Quantum bond vibrations in a C₁₂H₈ skeleton with one four-membered ring, one six-membered ring and one seven-membered ring

In a Su–Schrieffer–Heeger model without Coulomb terms, 12 π electrons in all, each of spin ½, move on 12 carbon atoms, bonded along 1–2–3–4–5–6–1, 2–12–11–3, 4–7–8–9–10–11. The one-electron matrix h has −t on each of the 14 bonds, and each t is the coordinate of its own untruncated oscillator, with the potential (t − 1)²/κ and the quantum ω. In units of an unstrained bond's hopping, κ = 0.6 and ω = 0.05. Enclose the ground energy E, counted from the free oscillators' zero-point energy.

Bounds are rounded outwards (lower ones down, upper ones up), and both terms of a bond's energy are rounded so as to lower it. The tables' gaps come from the printed numbers.

At t = 1, det(x + h) = (x⁵ + x⁴ − 4x³ − 3x² + 3x + 1)(x⁷ − x⁶ − 9x⁵ + 8x⁴ + 19x³ − 12x² − 9x + 1). The occupied Hückel levels are −2.499, −1.714, −1.683, −1.157, −0.831, −0.100, which before rounding give −15.966. A Lewis structure that doubles 1–6, 2–12, 3–11, 4–5, 7–8, 9–10, at t = 1.6, gives E ≤ −6·2.6 = −15.6.

At any geometry the electrons' energy is at least −tr|X|, with X = h − μ, and tr|X| ≤ tr(A + XA⁻¹X)/2 for every matrix A > 0. That is quadratic in the t's, so H lies above a set of softened harmonic oscillators. For μ = 0 and a diagonal A, each atom adds −A/2. A bond gains −ct², with c the mean of 1/A on its two atoms, and its ground energy is −c/(1 − κc) + (ω/2)(√(1 − κc) − 1).
A = 2.1, as in McClelland's bound, gives E ≥ −12·1.05 − 14(0.6667 + 0.0039) = −21.9884. Better, take A = 2 on the eight atoms with two bonds and 2.4 on the four atoms with three bonds:
five bonds of type 2–2: c = 1/2, 1 − κc = 7/10, energy −0.7143 − 0.0041
six bonds of type 2–3: c = 11/24, 1 − κc = 29/40, energy −0.6322 − 0.0038
three bonds of type 3–3: c = 5/12, 1 − κc = 3/4, energy −0.5556 − 0.0034
So E ≥ −(8·2 + 4·2.4)/2 − 5·0.7184 − 6·0.636 − 3·0.559 = −21.885.

From above, relaxing the bonds to t = 1 + κp, with p the bond order, moves the levels to −3.28, −2.35, −2.27, −1.57, −1.16, −0.34, at an elastic cost of 3.038. From the unrounded levels, that determinant gives E ≤ −18.928, and mixing in states with one phonon and one electron–hole pair gives E ≤ −18.951 (30 ms). The unrounded levels' HOMO–LUMO gap goes from 0.385 to 0.875. The tables give upper minus lower bound relative to the upper bound's gain over Hückel, here 2.985. The choice A = |X|, with μ at the Fermi level, makes the inequality exact at one geometry. At the relaxed one its diagonal is 1.78, 2.03, 1.89, 2.13, 1.76, 1.85, 1.72, 1.81, 1.76, 1.76, 1.99, 1.49. The first two rows are worked above, and each later bound is a separate certificate with a full matrix A.
A | E ≥ | gap
a number | −21.9884 | 102%
by number of bonds | −21.885 | 98%
|X| with every t ≈ 1.34 | no bound: the oscillators are unstable | undefined
|X| at the relaxed geometry | −19.039 | 2.9%
optimized (70 ms) | −19.037 | 2.9%

At the relaxed geometry the comparison potential touches the true one and is convex, so for classical nuclei that geometry is the global minimum (to 10⁻⁶ in energy). The optimized A leaves frequencies of 0.33, 0.55, 0.58, 0.63, 0.65, 0.69, 0.69, 0.73, 0.75, 0.79, 0.82, 0.83, 0.85, 0.87 times ω. Against the determinant it loses 0.109, 1.5% of that in the potential's minimum and 98.5% in zero-point energy, while the phonon admixture gains 0.023. Uncertified:
bonds | Hückel p | relaxed t | mean t in the lower bound
1–2 | 0.68 | 1.43 | 1.42
1–6 | 0.58 | 1.34 | 1.34
2–3 | 0.52 | 1.33 | 1.32
2–12 | 0.34 | 1.14 | 1.16
3–4 | 0.63 | 1.41 | 1.40
3–11 | 0.26 | 1.10 | 1.12
4–5 | 0.51 | 1.31 | 1.31
4–7 | 0.48 | 1.24 | 1.25
5–6 | 0.73 | 1.45 | 1.44
7–8 | 0.74 | 1.49 | 1.48
8–9, 10–11 | 0.56 | 1.28 | 1.29
9–10 | 0.70 | 1.48 | 1.46
11–12 | 0.68 | 1.49 | 1.46

one change | range of relaxed t | E ≥, relaxed A | E ≥, optimized A | E ≤ | gap
ω = 0.03 | as above | −18.995 | −18.994 | −18.942 | 1.7%
ω = 0.3 | as above | −19.585 | −19.534 | −19.047 | 16%
ω = 0.5 | as above | −20.022 | −19.896 | −19.110 | 25%
ω = 1 | as above | −21.115 | −20.711 | −19.235 | 45%
κ = 0.1 | 1.02 to 1.07 | −16.475 | −16.475 | −16.454 | 4.3%
κ = 0.2 | 1.05 to 1.15 | −16.984 | −16.983 | −16.946 | 3.8%
κ = 0.3 | 1.06 to 1.23 | −17.495 | −17.494 | −17.442 | 3.5%
κ = 1.2 | 1.16 to 2.06 | unstable | −22.197 | −22.062 | 2.2%
κ = 1.5 | 1.18 to 2.36 | unstable | −23.814 | −23.656 | 2.1%